A sum of squares for the cluster model in a field on a ring of seven sites

Each site has a spin ½ with Pauli matrices X, Y, Z, and a string is a product of these. Enclose the lowest eigenvalue E₀ of
  (a) H = −2X₁Z₂Z₇ − Z₁X₂Z₃ − Z₂X₃Z₄ − 2Z₃X₄Z₅ − 4Z₄X₅Z₆ − 4Z₅X₆Z₇ − 4Z₁Z₆X₇ − Y₁ − Y₂ − Y₃ − Y₄ − Y₅ − 2Y₆ − Y₇
  (b) H = −X₁Z₂Z₇ − Z₁X₂Z₃ − Z₂X₃Z₄ − Z₃X₄Z₅ − Z₄X₅Z₆ − Z₅X₆Z₇ − Z₁Z₆X₇ − 2Y₁ − 2Y₂ − 2Y₃ − 2Y₄ − 2Y₅ − 2Y₆ − 2Y₇

Bounds are rounded outwards (lower ones down, upper ones up). Unless stated otherwise, percentages come from the rounded numbers as printed.

(a) Giving each term its own lowest eigenvalue, E₀ ≥ −26. The aim is to write the energy as a constant plus squares A†A, whose means cannot be negative. H is unchanged by the site permutation (1 4)(2 3)(5 7). Average the ground state over the group that this generates, and write ≃ between operators that then have equal means. Then H ≃ −4X₁Z₂Z₇ − 2Z₁X₂Z₃ − 8Z₁Z₆X₇ − 4Z₅X₆Z₇ − 2Y₁ − 2Y₂ − 2Y₅ − 2Y₆. In A†A, two strings with real coefficients leave a cross term only if they commute, and a relative factor i reverses that. Take
  A₁ = 3 − 2X₁Z₂Z₇ − Z₂X₃Z₄ − Y₂
    A₁² = 15 − 12X₁Z₂Z₇ − 6Z₂X₃Z₄ − 6Y₂ + 4X₁X₃Z₄Z₇ ≃ 15 − 12X₁Z₂Z₇ − 6Z₁X₂Z₃ − 6Y₂ + 4Z₁X₂X₄Z₅
  A₂ = 9 − 6Z₄X₅Z₆ − 8Y₆ + 6iZ₁X₆X₇
    A₂†A₂ = 217 − 108Z₄X₅Z₆ − 144Y₆ + 72Z₁Z₄X₅Y₆X₇ − 96Z₁Z₆X₇ ≃ 217 − 204Z₁Z₆X₇ − 144Y₆ + 72Z₁Z₄X₅Y₆X₇
  A₃ = 9 − 9Z₄X₅Z₆ − 4Y₄ − 2iZ₁X₆X₇ − 2iX₅X₆Z₇
    A₃†A₃ = 186 − 162Z₄X₅Z₆ − 72Y₄ − 36Z₁Z₄X₅Y₆X₇ − 36Z₄Y₆Z₇ ≃ 186 − 162Z₁Z₆X₇ − 72Y₁ − 36Z₁Z₄X₅Y₆X₇ − 36Z₁Z₅Y₆
  A₄ = 4 − 4Z₅X₆Z₇ − 2Y₇ − iZ₁Z₆Z₇
    A₄†A₄ = 37 − 32Z₅X₆Z₇ − 16Y₇ + 8Z₁Z₅Y₆ − 4Z₁Z₆X₇ ≃ 37 − 32Z₅X₆Z₇ − 16Y₅ + 8Z₁Z₅Y₆ − 4Z₁Z₆X₇
Let W = 24A₁² + A₂†A₂ + 2A₃†A₃ + 9A₄†A₄, and compare it with the energy term by term:
operator | coefficient in W | in 72H
X₁Z₂Z₇ | 24·(−12) = −288 | −288
Z₁X₂Z₃ | 24·(−6) = −144 | −144
Z₁Z₆X₇ | −204 + 2·(−162) + 9·(−4) = −564 | −576
Z₅X₆Z₇ | 9·(−32) = −288 | −288
Y₁ | 2·(−72) = −144 | −144
Y₂ | 24·(−6) = −144 | −144
Y₅ | 9·(−16) = −144 | −144
Y₆ | −144 | −144
Z₁X₂X₄Z₅ | 24·4 = 96 | 0
Z₁Z₄X₅Y₆X₇ | 72 + 2·(−36) = 0 | 0
Z₁Z₅Y₆ | 2·(−36) + 9·8 = 0 | 0
1 | 24·15 + 217 + 2·186 + 9·37 = 1282 | 0
So 72H ≃ W − 1282 − 12Z₁Z₆X₇ − 96Z₁X₂X₄Z₅. As ⟨W⟩ ≥ 0 and no string's mean exceeds 1 in size, E₀ ≥ (−1282 − 12 − 96)/72 = −695/36 ≥ −19.3056.

For an upper bound, take the state with Z₁X₂Z₃ = Z₂X₃Z₄ = Z₃X₄Z₅ = Z₄X₅Z₆ = Z₁Z₆X₇ = X₁Z₂Z₇ = Z₅X₆Z₇ = 1. Only products of the fixed strings have nonzero means, so ⟨Y₁⟩ = ⟨Y₂⟩ = ⟨Y₃⟩ = ⟨Y₄⟩ = ⟨Y₅⟩ = ⟨Y₆⟩ = ⟨Y₇⟩ = 0. This gives ⟨H⟩ = −2 − 1 − 1 − 2 − 4 − 4 − 4 = −18.

Hence −19.3056 ≤ E₀ ≤ −18, a gap of 7.3% of the trial energy's depth below the spectrum's mean (at 0). Numerically (uncertified) E₀ ≈ −18.6723, so the upper bound has 51% of the slack. Of the unrounded lower bound's slack in the ground state, in shares rounded to add up, the squares in turn hold 14%, 13%, 39%, 20%, and the leftover terms 14%.

(b) Term by term, E₀ ≥ −21. H is unchanged by the site permutations (1 2 3 4 5 6 7) and (1 2)(3 7)(4 6). Average the ground state over the group that these generate, and write ≃ between operators that then have equal means. Then H ≃ −7Z₁X₂Z₃ − 14Y₁. Take
  A₁ = 11 − Z₁X₂Z₃ − 4Z₁Z₆X₇ − 9Y₁ + 2iX₁Z₂X₇ − 2iZ₅X₆X₇ + 2iZ₁Z₆Z₇
    A₁†A₁ = 231 − 22Z₁X₂Z₃ − 88Z₁Z₆X₇ − 198Y₁ + 8X₂Z₃Z₆X₇ + 16Y₁Z₂Z₆ − 16Z₁Z₅Y₆ − 16Y₇ − 36Z₁Z₂X₇ + 36X₁Z₆Z₇ − 8X₁Z₂Z₅X₆ − 8Y₁Z₂Z₆Y₇ + 8Z₁Z₅Y₆Y₇ ≃ 231 − 110Z₁X₂Z₃ − 214Y₁
Let W = A₁†A₁:
operator | in W | in 16H
Z₁X₂Z₃ | −110 | −112
Y₁ | −214 | −224
1 | 231 | 0
So 16H ≃ W − 231 − 2Z₁X₂Z₃ − 10Y₁. Thus E₀ ≥ (−231 − 2 − 10)/16 = −243/16 = −15.1875.

For an upper bound, take these blocks side by side (unnormalized, with Z = 1 on ↑):
  |↑⟩ + i|↓⟩ on site 1, with ⟨X₁⟩ = ⟨Z₁⟩ = 0, ⟨Y₁⟩ = 1
  5|↑↑↑⟩ + (1 + 5i)|↑↑↓⟩ + (1 + 5i)|↑↓↑⟩ − 5|↑↓↓⟩ + (1 + 5i)|↓↑↑⟩ − 5|↓↑↓⟩ − 5|↓↓↑⟩ + (−1 − 5i)|↓↓↓⟩ on sites 2, 3 and 4, with ⟨Y₂⟩ = ⟨Y₃⟩ = ⟨Y₄⟩ = 50/51, ⟨Z₂⟩ = ⟨Z₄⟩ = ⟨X₂Z₃⟩ = ⟨Z₃X₄⟩ = 0, ⟨Z₂X₃Z₄⟩ = 10/51
  5|↑↑↑⟩ + (1 + 5i)|↑↑↓⟩ + (1 + 5i)|↑↓↑⟩ − 5|↑↓↓⟩ + (1 + 5i)|↓↑↑⟩ − 5|↓↑↓⟩ − 5|↓↓↑⟩ + (−1 − 5i)|↓↓↓⟩ on sites 5, 6 and 7, with ⟨Y₅⟩ = ⟨Y₆⟩ = ⟨Y₇⟩ = 50/51, ⟨Z₅⟩ = ⟨Z₇⟩ = ⟨X₅Z₆⟩ = ⟨Z₆X₇⟩ = 0, ⟨Z₅X₆Z₇⟩ = 10/51
A term's mean is the product of its parts' means in the blocks. This gives ⟨H⟩ = −10/51 − 10/51 − 2 − 2·(50/51) − 2·(50/51) − 2·(50/51) − 2·(50/51) − 2·(50/51) − 2·(50/51) = −722/51 ≤ −14.1568.

Hence −15.1875 ≤ E₀ ≤ −14.1568, a gap of 7.3% of the trial energy's depth below the spectrum's mean (at 0). Numerically E₀ ≈ −14.6010, so the lower bound has 57% of the slack.